Relaxation rate of a kinetically constrained spin chain

In equilibrium the sites of an infinite chain independently hold 0 or 1, with probabilities 1/2 and 1/2. Site i is redrawn at rate 1 in the surroundings 0·00, 0·11, 1·10, 1·11 (the dot is site i), and is frozen otherwise. Bound the generator's gap Δ.

All bounds are rounded outwards (lower ones down, upper ones up). The percentage width comes from the printed bounds, as does the percentage after “at least”, which is rounded down.

Minus the generator is H = Σhᵢ, where hᵢ = g(1 − average over site i), and the rate g depends on the context, which is written with a dot for that site. A site with 11 on its right is always mobile, so that string can spread to free any site, and only constants are invariant.

On 2 free sites (in parentheses) between fixed ones, the nonzero blocks of H are
0(00,01,10)00 (and 3 more with this spectrum): [[2,−1,−1], [−1,1,0], [−1,0,1]]/2, eigenvalues 0, 1/2, 3/2
0(00,10)01 (and 1 more with this spectrum): [[1,−1], [−1,1]]/2, eigenvalues 0, 1
0(00,01,10,11)11 (and 1 more with this spectrum): [[1,−1,0,0], [−1,2,0,−1], [0,0,1,−1], [0,−1,−1,2]]/2, characteristic polynomial x(x − 1)(2x² − 4x + 1), eigenvalues 0, (2 − √2)/2, 1, (2 + √2)/2

On 3 free sites, the slowest blocks of H are
0(000,001,010,011,100,101,111)00: [[3,−1,−1,0,−1,0,0], [−1,1,0,0,0,0,0], [−1,0,1,0,0,0,0], [0,0,0,1,0,0,−1], [−1,0,0,0,2,−1,0], [0,0,0,0,−1,2,−1], [0,0,0,−1,0,−1,2]]/2, characteristic polynomial x(2x − 1)²(16x⁴ − 80x³ + 132x² − 76x + 7), eigenvalues 0, 0.113, 1/2 (×2), 1.09, 1.68, …
0(001,010,011,101,110,111)10: [[1,0,−1,0,0,0], [0,1,−1,0,0,0], [−1,−1,3,0,0,−1], [0,0,0,1,0,−1], [0,0,0,0,1,−1], [0,0,−1,−1,−1,3]]/2, characteristic polynomial x(2x − 1)²(2x − 3)(2x² − 5x + 1), eigenvalues 0, (5 − √17)/4, 1/2 (×2), 3/2, (5 + √17)/4
1(000,001,010,011,100,101,110,111)11: [[1,−1,0,0,0,0,0,0], [−1,2,0,−1,0,0,0,0], [0,0,2,−1,0,0,−1,0], [0,−1,−1,3,0,0,0,−1], [0,0,0,0,1,−1,0,0], [0,0,0,0,−1,2,0,−1], [0,0,−1,0,0,0,2,−1], [0,0,0,−1,0,−1,−1,3]]/2, characteristic polynomial x(x − 1)²(2x² − 4x + 1)(2x³ − 8x² + 8x − 1), eigenvalues 0, 0.145, (2 − √2)/2, 1 (×2), 1.40, …

Upper bounds. A test function Σₓe^(ikx)uₓ gives Δ ≤ f/S, its Dirichlet form over its variance, per site. Below, [w] is 1 where the string w occurs and 0 elsewhere. For u = [100] at k = π, f sums probability × rate × |change|² over one direction of each move that contributes: 00(1→0)00 1/32 × 1/2 × 1; 10(1→0)11 1/32 × 1/2 × 1. S is the Fourier sum of the covariances at all distances. The best few distinct bounds from each length of string, with k the best multiple of π/2 or π/3 for each u:
u | mean | covariance at distance 0, 1, … | k | S | f | Δ ≤
[0] | 1/2 | 1/4 | 0 | 1/4 | 1/8 | 1/2
[00] | 1/4 | 3/16, 1/16 | 0 | 5/16 | 5/32 | 1/2
[10] | 1/4 | 3/16, −1/16 | π | 5/16 | 3/32 | 3/10
[001] | 1/8 | 7/64, −1/64, −1/64 | π/3 | 7/64 | 3/64 | 3/7
[100] | 1/8 | 7/64, −1/64, −1/64 | π | 7/64 | 1/32 | 2/7
[0010] | 1/16 | 15/256, −1/256, −1/256, 1/256 | 2π/3 | 19/256 | 1/32 | 8/19
[00100] | 1/32 | 31/1024, −1/1024, −1/1024, 3/1024, … | 2π/3 | 19/512 | 3/128 | 12/19
[100010] | 1/64 | 63/4096, −1/4096, −1/4096, −1/4096, … | π | 73/4096 | 13/1024 | 52/73
Optimizing u on 2, 3, 7, 9 sites (2, 4, 64, 256 parameters, 0.3 s) gives Δ ≤ 0.251, 0.138, 0.0586, 0.0555 at k = π.

Lower bounds. Let εₘ be the least nonzero level of m consecutive terms with the worst fixed boundary. Terms more than 2 apart commute, so their products are ≥ 0, and ‖h‖ ≤ 1. Squaring the block and adding its translates, as Knabe did, then gives Δ ≥ (mεₘ − 2²)/(m − 2), which no length below makes positive. More flexibly, a semidefinite program makes Σᵢⱼhᵢhⱼ/(m − |i − j|) − γΣhᵢ/m + Y⊗1 − 1⊗Y ≥ 0 on the block, where Y acts on the excited states of m − 1 terms, within each class of strings that they connect. Over all translates Y cancels and only distant products are missing, so H² ≥ γH and Δ ≥ γ.
m | largest matrix | εₘ ≥ | that boundary | unknowns in Y | γ | seconds
3 | 8 | 0.1126 | 0…00 | 26 | fails (≈ −0.64) | 0.03
4 | 16 | 0.0327 | 0…00 | 132 | fails (≈ −0.27) | 0.04
5 | 32 | 0.0132 | 1…00 | 627 | fails (≈ −0.055) | 0.1
6 | 64 | 0.0132 | 1…01 | 2892 | 0.0181 | 4
7 | 128 | 0.0132 | 1…10 | – | not run | 0.04
8 | 256 | 0.0132 | 1…01 | – | not run | 0.1

What mattered at m = 6. Each version of that inequality is limited by a worst block state (uncertified), whose products at distance 0, 1, … add up to about the best γ, in units of its energy. With Y = 0 it has 3, 26, 20, 27, 24, ≈0% of its energy on successive terms, whereas Y forces equal shares.
version | % of its energy in the leading contexts | products by distance | γ
Y = 0 | 0·00: 48, 1·10: 27, 0·11: 21, 1·11: 4 | 1.000, −0.532, −0.835, 0.040, 0.001, ≈0 | none
no products beyond distance 2 | 0·00: 69, 1·10: 17, 0·11: 10, 1·11: 4 | 1.000, −0.570, −0.597 | none
full | 0·00: 43, 0·11: 24, 1·10: 22, 1·11: 11 | 1.0000, −0.5770, −0.4979, 0.0757, 0.0129, 0.0044 | 0.0181

So 0.0181 ≤ Δ ≤ 0.0555, a width of 67% of the upper bound. The level ε₈ ≤ 0.0133, with 5, 27, 21, 25, 22, ≈0, ≈0, ≈0% of its energy on successive terms, lies at least 26% below Δ: the ends put it inside the bulk gap.